Lowest level of an octomino with free and repulsive walls

· A · ·
B C D E
F G · ·
H · · ·

In the union of these 8 unit squares, a particle has the energy ∫|∇ψ|² + ∮αψ², so that ∂ψ/∂n + αψ = 0 on the boundary. Here α = 0.5 along the top of DE; and α = 0 (free, or Neumann) on every other wall. Bound the lowest eigenvalue λ, in the continuum. Also bound s = ∫ψ² over the wall with α = 0.5, for the normalized ground state.

Bounds are rounded outwards (lower ones down, upper ones up). Gaps and the bounds on s come from the printed numbers.

A constant ψ gives λ ≤ (0.5×2)/8 = 1/8. Along a straight run of squares, the energy per unit probability is at least the lowest level of an interval with the same length and end coefficients.

direction | runs | length | α at the ends | level ≥
along x | A, H | 1 | 0, 0 | 0
along x | BCDE | 4 | 0, 0 | 0
along x | FG | 2 | 0, 0 | 0
along y | ACG, BFH | 3 | 0, 0 | 0
along y | D, E | 1 | 0, 0.5 | 0.4267

No square's two runs are cheaper than A's, so slicing gives only λ ≥ 0.

From above, try a piecewise bilinear ψ with these corner values:

 · 15 15  ·  ·
17 16 13  8  7
18 17 15 10  8
19 18 17  ·  ·
19 19  ·  ·  ·

Summed over A to H, ∫|∇ψ|² = (24 + 12 + 52 + 174 + 28 + 12 + 28 + 4)/6 = 167/3 and ∫ψ² = (7842 + 10410 + 8398 + 4848 + 2464 + 11670 + 10114 + 12658)/36 = 17101/9. The integral of ψ² is 506/3 where α = 0.5. So λ ≤ 180/2443 ≤ 0.07368.

Hersch's method gives each shared edge its own number p, and adds p∫ψ² over that edge to the energy on one side and −p∫ψ² on the other, which changes nothing in total. Each square then separates into intervals with these Robin coefficients at their ends (α at walls), and λ is at least the lowest square's level. The table gives each interval's two coefficients and its ground state, with rounded constants and coordinates measured within the square, and adds up the exact levels, each rounded down.

square | x ends: ground state | y ends: ground state | level ≥
A | (0, 0): 1 | (0.064, 0): cos(0.250(1−y)) | 0.0626
B | (0, 0.102): cos(0.314x) | (−0.035, 0): cosh(0.188(1−y)) | 0.0986 − 0.0355 = 0.0631
C | (−0.102, 0.504): cos(0.555x + 0.18) | (−0.173, −0.064): cosh(0.495(1−y) − 0.13) | 0.3083 − 0.2450 = 0.0633
D | (−0.504, 0.325): cosh(0.603(1−x) + 0.60) | (0, 0.5): cos(0.653y) | −0.3641 + 0.4267 = 0.0626
E | (−0.325, 0): cosh(0.603(1−x)) | (0, 0.5): cos(0.653y) | −0.3635 + 0.4267 = 0.0632
F | (0, 0.097): cos(0.307x) | (−0.064, 0.035): cosh(0.178(1−y) + 0.20) | 0.0939 − 0.0316 = 0.0623
G | (−0.097, 0): cosh(0.317(1−x)) | (0, 0.173): cos(0.404y) | −0.1003 + 0.1634 = 0.0631
H | (0, 0): 1 | (0, 0.064): cos(0.250y) | 0.0626

Hence λ ≥ 0.0623, set by F. Subdividing tightens this. Each row below uses the optimal p on its grid for the lower bound, and Rayleigh–Ritz with piecewise biquadratic functions for the upper one. Graded parts grow as 1:3:5:… from both ends.

parts per side | numbers p | functions | lower | upper | gap/upper | time
1 | 8 | 49 | 0.0629 | 0.0676 | 7.0% | 8 ms
2 equal | 48 | 161 | 0.0648 | 0.0670 | 3.3% | 20 ms
4 graded | 224 | 577 | 0.06602 | 0.06661 | 0.89% | 30 ms
8 graded | 960 | 2177 | 0.06639 | 0.06655 | 0.24% | 80 ms
16 graded | 3968 | 8449 | 0.066497 | 0.066537 | 0.060% | 0.4 s

If α = 0.5 is changed to β, the old ground state shows that the new level is at most 0.066537 + (β − 0.5)s.

β | lower | upper | hence
0.25 | 0.043607 | 0.043634 | s ≤ 0.0918
0.45 | 0.062814 | 0.062876 | s ≤ 0.0745
0.55 | 0.069795 | 0.069874 | s ≥ 0.0651
0.75 | 0.08059 | 0.08071 | s ≥ 0.0562

The best biquadratic trial state has s = 0.0698.